Sum-rule bounds on the polarizability of PF₃

PF₃ has three equal bonds from P, spaced evenly about the z axis at the polar angle ∠FPz, one of them in the yz plane. It has P–F = 1.60 Å and ∠FPz = 60°. Ĥ is the Coulomb Hamiltonian of 8 electrons (34 more are frozen) in 8 orbitals: 6e⁴ 1a₂² 8a₁² of Hartree–Fock (RHF) in aug-cc-pVDZ, and the 4 virtual combinations spanning their coupled response to an electric field along z. Its rounded integrals define a finite-basis problem, not the continuum one. Energies are in Eh, with totals counted from E(RHF) = −639.182 Eh. The Fock levels are 6e −0.676 (100% on F), 1a₂ −0.666 (100% on F), 8a₁ −0.478 (70% on P), v₁ 0.228, v₂ 0.600 and v₃ 1.347. Percentages are uncertified weights of orbitals on sets of like atoms and, below, of vectors in excitations i → a of the RHF determinant (only the largest are listed).

ψ is the lowest of 900 ¹A′ states (in Cs). An excited state n, at ω above it, has strength s = |⟨n|Z|ψ⟩|², where Z sums the electrons' coordinates. Bound α_zz = 2Σs/ω in atomic units, from the sums m_k = Σsωᵏ, which are expectation values in ψ, and a sharp floor under ω. Bounds are rounded outwards. Widths are taken from the printed bounds; other table entries, intermediate steps and diagnostics use unrounded values.

Z takes ψ into 899 excited ¹A′ states, as 56% 8a₁ → v₁, 30% 6e → v₂ and 13% 1a₂ → v₃. The lowest (99.8% 8a₁ → v₁) has ω ≥ Δ = 0.467. Both ψ and Δ come from an untimed diagonalization, and are then verified. The sums are m₀ = 3.90999, m₁ = 3.16426, m₂ = 3.30399 and m₃ = 4.20724. Putting every ω at Δ gives Unsöld's α_zz ≤ 2m₀/Δ = 7.8200/0.467 ≈ 16.8. The mean is a₁ = m₁/m₀ = 0.80928, so by convexity α_zz ≥ 7.8200/0.80928 ≈ 9.66. With the variance b₁² = m₂/m₀ − a₁² ≈ 0.19009, the worst case is a 2×2 matrix with elements a₁, b₁ and a* that has one level at Δ. That needs a* = 0.467 + 0.19009/(0.80928 − 0.467) ≈ 1.022, so α_zz ≤ 7.8200/(0.80928 − 0.19009/1.022) ≈ 12.55. From m₃ the true element is a₂ ≈ 1.254, and 7.8200/(0.80928 − 0.19009/1.254) ≈ 11.89 is a lower bound again. In general the sums through m_2k fix k Lanczos steps, and α_zz = 2m₀/(a₁ − b₁²/(a₂ − b₂²/…)). As the derivatives of 1/ω alternate in sign, this is too low when cut off after a_k (Gauss), and too high when closed by the a* that puts a pole at Δ (Radau):
k | a_k | b_k | a* | α_zz ≥ | ≤ | width/middle
1 | 0.8093 | 0.4360 | 1.022 | 9.66 | 12.55 | 26%
2 | 1.254 | 0.3992 | 1.155 | 11.89 | 12.24 | 2.9%
3 | 1.208 | 0.3461 | 2.736 | 12.221 | 12.236 | 0.12%
4 | 3.173 | 0.5963 | 1.279 | 12.2337 | 12.2351 | 0.011%

The 4 steps take 3 ms. At k = 2, Gauss puts the rounded strengths 2.843 at 0.542 and 1.067 at 1.521, and Radau 2.144 at 0.467, 1.254 at 1.017 and 0.512 at 1.734. The uncertified spectrum's main lines are 2.15 at 0.468 (99.8% 8a₁ → v₁), 1.23 at 1.012 (99% 6e → v₂) and 0.504 at 1.721 (96% 1a₂ → v₃). Radau's pole at Δ gives 75% of its bound, and the real level 75% of α_zz. The upper side has 1.3% of the unrounded slack. The oscillator strengths sum to 2m₁ = 6.33, against 8 active electrons.

For comparison, coupled Hartree–Fock with all electrons and all of aug-cc-pVDZ gives α_zz = 20.9 (uncertified). At a frequency ν < 0.467, 2/ω becomes 1/(ω − ν) + 1/(ω + ν). At k = 4, the ν² coefficient of α_zz lies in [44.544, 44.601], and α_zz(ν) in:
ν | k = 1 | k = 2 | k = 4
0.14 | [9.96, 13.60] | [12.65, 13.20] | [13.1886, 13.1914]
0.28 | [10.9, 18.5] | [15.7, 17.7] | [17.577, 17.594]
0.42 | [13.2, 56.7] | [27.7, 51.7] | [50.85, 51.50]

Changing ∠FPz from 60°, with new orbitals:
∠FPz | Δ | m₀ | a₁ | b₁ | α_zz at k = 1 | at k = 4
55° | 0.492 | 3.947 | 0.7815 | 0.417 | [10.1, 12.7] | [12.3576, 12.3583]
65° | 0.434 | 3.879 | 0.8280 | 0.457 | [9.37, 12.69] | [12.3699, 12.3717]
75° | 0.318 | 3.779 | 0.8336 | 0.507 | [9.06, 14.58] | [14.0994, 14.1036]
85° | 0.114 | 3.273 | 0.5944 | 0.544 | [11.0, 34.7] | [31.95, 32.49]

So α_zz is lower at 60° than at any other value shown.